Is there a gap in a qutrit chain with the moves 02 ↔ 10 and 11 ↔ 12 ↔ 22?

Each site of an infinite chain has the states |0⟩, |1⟩, |2⟩, and H = Σhᵢ, where hᵢ acts on 2 consecutive sites as P₁ + P₂ + P₃, with orthogonal projectors on
P₁: |02⟩ − 2|10⟩
P₂: 2|11⟩ − 3|12⟩ + |22⟩
P₃: |21⟩
Bound Δ, the infimum of the positive spectrum over all finite defects and domain walls between zero-energy states.

All bounds are rounded outwards (lower ones down, upper ones up). The percentage width comes from the printed bounds, as does the percentage after “at least”, which is rounded down.

The moves conserve the count N(1) + N(2). Up to period 3, the repeating pattern on which no term acts is 0.

Upper bounds. H maps a finite defect in such patterns only to other shapes and positions of it, and any positive level among these is at least Δ (z is the Bloch phase per step, tried at ±1). A search of hundreds of defects for low levels gave these examples:
- …000 1 000… and …000 2 000… form a closed class, which stays in place. On it 5H = [[4,−2], [−2,1]]. Here there is 1 zero mode, and the next level is 1.
- …000 11 000…, …000 12 000…, …000 22 000… and …000 102 000… form a closed class, which travels in steps of 1. On it 70H = [[76,−30,10,−28], [−30,45,−15,0], [10,−15,19,−28z], [−28,0,−28z⁻¹,70]]. At z = −1 there is 1 zero mode, and the next level is at most 0.3148, a root of 350x³ − 1050x² + 909x − 193.
- …000 21 000…, …000 101 000…, …000 202 000… and …000 1002 000… form a closed class, which stays in place. On it 5H = [[10,−2,−2,0], [−2,8,0,−2], [−2,0,2,−2], [0,−2,−2,5]]. Here the lowest level is at most 0.08749, a root of 25x³ − 100x² + 100x − 8.
- …000 111 000… reaches more than 1000 shapes. Keeping 3, 10, 40, 200, 1000 of them, always adding the narrowest neighbour (widths up to 3, 4, 6, 16, 66), and minimizing ⟨H²⟩/⟨H⟩, which ignores zero modes, gives Δ ≤ 1.50, 0.132, 0.026237, 0.026237, 0.026237, the last at z = 1.

On 3 sites, h₁+h₂ splits the strings on which it acts into connected classes:
002 010 (and 1 more with this spectrum): [[1,−2], [−2,4]]/5, eigenvalues 0, 1
011 012 022 102 110 120 220: [[20,−30,10,0,0,0,0], [−30,45,−15,0,0,0,0], [10,−15,19,−28,0,0,0], [0,0,−28,70,−28,0,0], [0,0,0,−28,76,−30,10], [0,0,0,0,−30,45,−15], [0,0,0,0,10,−15,5]]/70, characteristic polynomial x³(2450x⁴ − 9800x³ + 13713x² − 7826x + 1471), eigenvalues 0 (×3), 0.372, 0.909, 1.09, 1.63
021 101: [[6,−2], [−2,4]]/5, characteristic polynomial 5x² − 10x + 4, eigenvalues (5 − √5)/5, (5 + √5)/5
111 112 121 122 211 212 221 222: [[8,−6,−6,2,0,0,2,0], [−6,13,0,−9,0,0,0,2], [−6,0,23,0,0,0,−3,0], [2,−9,0,10,0,0,0,−3], [0,0,0,0,18,−6,0,2], [0,0,0,0,−6,23,0,−3], [2,0,−3,0,0,0,15,0], [0,2,0,−3,2,−3,0,2]]/14, eigenvalues 0.0282, 0.0718, 0.420, 1 (×2), …
202 210: [[1,−2], [−2,9]]/5, characteristic polynomial 5x² − 10x + 1, eigenvalues (5 − 2√5)/5, (5 + 2√5)/5

Lower bounds. Let εₘ be the least nonzero level of m consecutive terms with open ends. Terms more than 1 apart commute, so their products are ≥ 0, and ‖h‖ ≤ 1. Squaring the block and adding its translates, as Knabe did, then gives Δ ≥ (mεₘ − 1)/(m − 1), which no length below makes positive. More flexibly, a semidefinite program makes Σᵢⱼhᵢhⱼ/(m − |i − j|) − γΣhᵢ/m + Y⊗1 − 1⊗Y ≥ 0 on the block, where Y acts on the excited states of m − 1 terms, within each class of strings that they connect. Over all translates Y cancels and only distant products are missing, so H² ≥ γH and Δ ≥ γ.
m | largest matrix | εₘ ≥ | in the class of | unknowns in Y | γ | seconds
2 | 8 | 0.0281 | 111 | 3 | fails (≈ −0.92) | 0.02
3 | 30 | 0.0252 | 0111 | 54 | fails (≈ −0.040) | 0.05
4 | 80 | 0.0251 | 00111 | 594 | 0.0203 | 0.5
5 | 236 | 0.0251 | 000111 | 5762 | 0.026215 | 58

What mattered at m = 4. Each version of that inequality is limited by a worst block state (uncertified), whose products at distance 0, 1, … add up to about the best γ, in units of its energy. With Y = 0 it has ≈0, 3, 52, 45% of its energy on successive terms, whereas Y forces equal shares.
version | % of its energy in the leading parts of h | products by distance | γ
Y = 0 | P₂: 50, P₃: 47, P₁: 3 | 1.000, −1.331, 0.060, ≈0 | none
no products beyond distance 1 | P₂: 63, P₃: 24, P₁: 13 | 1.000, −1.195 | none
full | P₂: 47, P₃: 46, P₁: 7 | 1.0000, −1.0678, 0.0881, ≈0 | 0.0203

So 0.026215 ≤ Δ ≤ 0.026237, a width of 0.084% of the upper bound. The level ε₅ ≤ 0.0252, with ≈0, 1, 8, 52, 39% of its energy on successive terms, lies at least 3.8% below Δ: the ends put it inside the bulk gap.